Three bosons in a triple well, in one dimension

Three bosons (ħ = m = 1) move in the continuum on the whole line, in the potential v(x) = −6 exp(−(x + 2.5)²) − 6.5 exp(−x²) − 6 exp(−(x − 2.5)²). They have the softened dipolar repulsion w(r) = 1/(r² + 1)^(3/2). E is the lowest level, and E′ the second level.

Bounds, including those on v, orbital energies and Onsager's cost, are rounded outwards (lower ones down, upper ones up). Gaps and the percentage recovered come from the printed numbers.

Cutting the line at ±6 with Neumann conditions can only lower E, and v ≥ −0.001 outside. With one, two or three particles out there, their repulsion dropped and the rest bounded as below, the energy is at least −9.532 − 0.001 = −9.533, −5.013 − 2 × 0.001 = −5.015 or −3 × 0.001 = −0.003. So a lower bound for |x| < 6 holds on the whole line, up to −9.533.

Inside the cuts, orbitals 1 to 4 have energies of at least −5.013, −4.532, −4.507, −2.706. Dropping w gives E ≥ −3 × 5.013 = −15.039.

Onsager: w is positive definite, so the three particles with countercharges 0.6, 1.2 and 0.6 at −2.5, 0 and 2.5 have energy ≥ 0, self-terms included. In place of their repulsion, v gains 0.6w(|x + 2.5|) + 1.2w(|x|) + 0.6w(|x − 2.5|), at a cost of ½(3 + 0.6² + 1.2² + 0.6²)w(0) + 1.44w(2.5) + 0.36w(5) ≤ 2.657. The new levels inside the cuts give E ≥ −3 × 4.055 − 2.657 = −14.822, recovering 20% of w's effect (about 1.07).

A preliminary trial state gives E ≤ −13.96. Bazley's inequality w ≥ P[P(w + c)⁻¹P]⁻¹P − c holds for any projection P and shift c > 0. If P keeps the orbital products with energy under the cutoff −13.96 + 3c, all others stay at or above −13.96, and a finite matrix gives the bound. Projected singly, the pairs in the orbitals (1,1,1), even or odd under exchange, would trade means for harmonic means:
pair | number | ⟨w⟩ | 1/⟨1/(w + 0.7)⟩ − 0.7
(1,1) even | 3 | 0.679 | 0.607
First order is about −15.039 + 3 × 0.679 ≈ −13.002. The cutoff −11.86 keeps 14 states and gives −13.977. The best trial state's main configurations in the first eight orbitals have these uncertified weights.
orbitals | energy | in that matrix's lowest state | in the best trial state
(1,1,3) | −2 × 5.013 − 4.507 = −14.533 | 0.3941 | 0.3581
(1,2,2) | −5.013 − 2 × 4.532 = −14.077 | 0.3109 | 0.3345
(1,3,3) | −5.013 − 2 × 4.507 = −14.027 | 0.2280 | 0.2487
(1,1,1) | −3 × 5.013 = −15.039 | 0.0569 | 0.0474
(3,3,3) | −3 × 4.507 = −13.521 | 0.0075 | 0.0078
(2,2,3) | −2 × 4.532 − 4.507 = −13.571 | 0.0023 | 0.0025
(1,2,4) | −5.013 − 4.532 − 2.706 = −12.251 | 0.0002 | 0.0003
all others | – | 0.0001 | 0.0007

Rayleigh–Ritz with walls at ±6 gives upper bounds, and gaps are relative to w's effect, 1.07.
c | cutoff | Neumann states | lower | upper | gap | time
0.7 | −11.86 | 14 | −13.977 | −13.963 | 1.3% | 30 ms
1.5 | −9.46 | 43 | −13.9683 | −13.9654 | 0.27% | 30 ms
3 | −4.96 | 169 | −13.96645 | −13.96611 | 0.032% | 40 ms
7 | 7.04 | 1049 | −13.966217 | −13.966203 | 0.0013% | 0.41 s
With fewer states, Neumann cuts at ±3 give −15.038 inside and −14.849 outside, and walls there give −13.149. Neumann cuts at ±4 give −13.988 inside and −10.174 outside, and walls there give −13.947. Altogether −13.966217 ≤ E ≤ −13.966203.

The same method encloses the other states.
state | bound without w (inside the cuts) | main orbitals and weight | lower | upper | minus E
second level | −14.558 | (1,1,2), 99% | −13.701970 | −13.701901 | [0.264233, 0.264316]
third level | −14.533 | (1,1,3), 44% | −13.664309 | −13.664249 | [0.301894, 0.301968]

Other repulsions give:
w | E | E′ − E
0.1/(r² + 1)^(3/2) | [−14.83724, −14.83721] | [0.36846, 0.36851]
0.25/(r² + 1)^(3/2) | [−14.56304, −14.56297] | [0.22443, 0.22454]
0.5/(r² + 1)^(3/2) | [−14.24382, −14.24372] | [0.11994, 0.12015]
1.5/(r² + 1)^(3/2) | [−13.85362, −13.85359] | [0.56282, 0.56336]